Is there a gap in a qutrit chain with the moves 01 ↔ 20, 11 ↔ 12 and 21 ↔ 22?

Each site of an infinite chain has the states |0⟩, |1⟩, |2⟩, and H = Σhᵢ, where hᵢ acts on 2 consecutive sites as P₁ + P₂ + P₃ + P₄, with orthogonal projectors on
P₁: 3|01⟩ − |20⟩
P₂: 2|11⟩ − |12⟩
P₃: 2|21⟩ − |22⟩
P₄: |10⟩
Bound Δ, the infimum of the positive spectrum over all finite defects and domain walls between zero-energy states.

All bounds are rounded outwards (lower ones down, upper ones up). The percentage width comes from the printed bounds.

The moves conserve the count N(1) + N(2). Up to period 3, the repeating pattern on which no term acts is 0.

Upper bounds. H maps a finite defect in such patterns only to other shapes and positions of it, and any positive level among these is at least Δ. A search of hundreds of defects for low levels gave these examples:
- …000 102 000…, …000 2002 000…, …000 1001 000… and …000 20001 000… form a closed class, which stays in place. On it 10H = [[20,−3,−3,0], [−3,2,0,−3], [−3,0,38,−3], [0,−3,−3,20]]. Here the lowest level is (10 − 3√10)/5 ≤ 0.1027.
- …000 1 000… and …000 2 000… form a closed class, which stays in place. On it 10H = [[19,−3], [−3,1]]. Here the lowest level is (10 − 3√10)/10 ≤ 0.05132.

On 3 sites, h₁+h₂ splits the strings on which it acts into connected classes:
001 020 (and 1 more with this spectrum): [[9,−3], [−3,1]]/10, eigenvalues 0, 1
010 200: [[19,−3], [−3,1]]/10, characteristic polynomial 10x² − 20x + 1, eigenvalues (10 − 3√10)/10, (10 + 3√10)/10
011 012 201 202 210 220: [[17,−4,−3,0,0,0], [−4,11,0,−3,0,0], [−3,0,10,0,0,−3], [0,−3,0,1,0,0], [0,0,0,0,18,−4], [0,0,−3,0,−4,3]]/10, eigenvalues 0.00876, 0.0993, 0.872, 1.13, …
100 (and 1 more with this spectrum): 1
101 110 120: [[19,0,−3], [0,18,−4], [−3,−4,3]]/10, characteristic polynomial (x − 2)(25x² − 50x + 7), eigenvalues (5 − 3√2)/5, (5 + 3√2)/5, 2
111 112 121 122 (and 1 more with this spectrum): [[8,−2,−2,0], [−2,5,0,−2], [−2,0,5,−2], [0,−2,−2,2]]/5, eigenvalues 0, 1 (×2), 2

Lower bounds. Let εₘ be the least nonzero level of m consecutive terms with open ends. Terms more than 1 apart commute, so their products are ≥ 0, and ‖h‖ ≤ 1. Squaring the block and adding its translates, as Knabe did, then gives Δ ≥ (mεₘ − 1)/(m − 1), which no length below makes positive. More flexibly, a semidefinite program makes Σᵢⱼhᵢhⱼ/(m − |i − j|) − γΣhᵢ/m + Y⊗1 − 1⊗Y ≥ 0 on the block, where Y acts on the excited states of m − 1 terms, within each class of strings that they connect. Over all translates Y cancels and only distant products are missing, so H² ≥ γH and Δ ≥ γ.
m | largest matrix | εₘ ≥ | in the class of | unknowns in Y | γ | seconds
2 | 6 | 0.00875 | 011 | 4 | fails (≈ −0.68) | 0.03
3 | 16 | 0.00875 | 0011 | 46 | fails (≈ −0.031) | 0.07
4 | 40 | 0.00875 | 00011 | 335 | 0.00884 | 0.4
5 | 104 | 0.00875 | 000011 | 2439 | 0.00884 | 5
6 | 304 | 0.00875 | 0000011 | – | not run | 0.3

What mattered at m = 4. Each version of that inequality is limited by a worst block state (uncertified), whose products at distance 0, 1, … add up to about the best γ, in units of its energy. With Y = 0 it has ≈0, ≈0, 50, 50% of its energy on successive terms, whereas Y forces equal shares.
version | % of its energy in the leading parts of h | products by distance | γ
Y = 0 | P₁: 52, P₂: 43, P₃: 3, P₄: 2 | 1.000, −1.322, ≈0, ≈0 | none
no products beyond distance 1 | P₁: 34, P₂: 34, P₄: 32, the rest: <1 | 1.000, −1.302 | none
full | P₁: 53, P₂: 44, P₃: 2, P₄: 1 | 1.0000, −0.9916, 0.0005, ≈0 | 0.00884

So 0.00884 ≤ Δ ≤ 0.05132, a width of 83% of the upper bound.